Casimir inequalities for the spin-(½, ½, 5/2, 1, 1) Heisenberg Lieb ladder

Each cell n ∈ ℤ has spins aₙ, bₙ, cₙ, dₙ and fₙ of lengths ½, ½, 5/2, 1 and 1 (ħ = 1), and

H = Σₙ [4 (aₙ·dₙ + dₙ·aₙ₊₁ + cₙ·fₙ + fₙ·cₙ₊₁) + aₙ·bₙ + bₙ·cₙ].

Bound the ground-state energy per cell, e, in exact rationals by adding angular momenta.

Bounds and percentage ranges are rounded outwards (lower ends down, upper ends up), but a fraction's decimal after ≈ is rounded to the nearest. The gap and percentages come from the printed bounds.

Averaged over n, let x = ⟨aₙ·dₙ + dₙ·aₙ₊₁⟩/2, y = ⟨cₙ·fₙ + fₙ·cₙ₊₁⟩/2, z = ⟨aₙ·bₙ⟩ and u = ⟨bₙ·cₙ⟩, so that e = 8x + 8y + z + u. A block here is two groups of spins, with one coupling inside each and one between them. The pairs in a group of total length A add up to [A(A + 1) − Σs(s + 1)]/2, and groups of lengths A ≥ B have a scalar product in [−B(A + 1), AB]. A block's lowest level, averaged over its images under the lattice's symmetries, is a linear inequality on the means, and a linear program combines these.

Single bonds give x ≥ −1, y ≥ −7/2, z ≥ −3/4 and u ≥ −7/4, so e ≥ −8 − 28 − 3/4 − 7/4 = −77/2 = −38.5.

Blocks of three spins:
- a₂·(d₁ + d₂) ≥ −½×(2 + 1), so x ≥ −3/4 (the last optimum had −1).
- f₁·(c₁ + c₂) ≥ −1×(5 + 1), so y ≥ −3 (was −7/2).
- b₁·(a₁ + c₁) ≥ −½×(3 + 1), so z + u ≥ −2 (was −5/2).
Then e = 8x + 8y + (z + u) ≥ −6 − 24 − 2 = −32. An optimal point is x = −3/4, y = −3, z = −1/2, u = −3/2. Such blocks of four, five or six gain nothing in x, y, z and u alone.

All two-group blocks of up to six among seven consecutive spins (ordered a₁, b₁, c₁, d₁, f₁, a₂, …), with 21 unknowns, stay at −32.

From above, take products of blocks in which two groups at full length are coupled to their least total spin. The projection theorem gives the moments, and a bond between blocks has their product. Periods of 1 and 2 cells were searched.
- Single spins, repeated every cell: point a₁, c₁ up and b₁, d₁, f₁ down. Then x = −1/2, y = −5/2, z = −1/4 and u = −5/4, so e ≤ −51/2 = −25.5.
- Pairs, repeated every cell: couple d₁ with a₂ to total spin ½, pointing up, so that ⟨d₁·a₂⟩ = −1, ⟨dᶻ₁⟩ = 2/3 and ⟨aᶻ₂⟩ = −1/6; point b₁, f₁ up and c₁ down. Then x = (−1 − 1/9)/2 = −5/9, y = −5/2, z = −1/12 and u = −5/4, so e ≤ −232/9 ≈ −25.7778.
- Up to five spins, repeated every two cells: couple d₁ + d₂ (spin 2) with a₂ to total spin 3/2, pointing down, so that, for example, ⟨d₁·a₂⟩ = −3/4, ⟨dᶻ₁⟩ = −9/10 and ⟨aᶻ₂⟩ = 3/10; couple c₂ + c₃ (spin 5) with f₂ to total spin 4, pointing up, so that, for example, ⟨c₂·f₂⟩ = −3, ⟨cᶻ₂⟩ = 12/5 and ⟨fᶻ₂⟩ = −4/5; point a₁ up and b₁, f₁, b₂ down. Then x = (−2×3/4 − 2×9/20)/4 = −3/5, y = (−2×12/5 − 2×3)/4 = −27/10, z = (−1/4 − 3/20)/2 = −1/5 and u = −6/5, so e ≤ −139/5 = −27.8.

Numerically, locally translation-invariant density matrices on 8 spins certify e ≥ −31.733 (4 s for the best cluster tried), and a matrix-product state of bond dimension 32 certifies e ≤ −31.068 (2 s). The gap between the rational bounds −32 and −139/5 is 4.20, about 14% of |e| ≈ 31.068. By the numerical bounds, the rational lower bound's own error is 6 to 23% of that gap.

The matrix-product state has x = −0.7245, y = −2.9427, z = −0.1774 and u = −1.5528 (uncertified). Its excess over −32, which includes its own error, is the sum of each inequality's slack times its multiplier:

inequality | slack | multiplier | product
x ≥ −3/4 | 0.0255 | 8 | 0.2040
y ≥ −3 | 0.0573 | 8 | 0.4584
z + u ≥ −2 | 0.2698 | 1 | 0.2698

These products, from the rounded means, add up to 0.9322.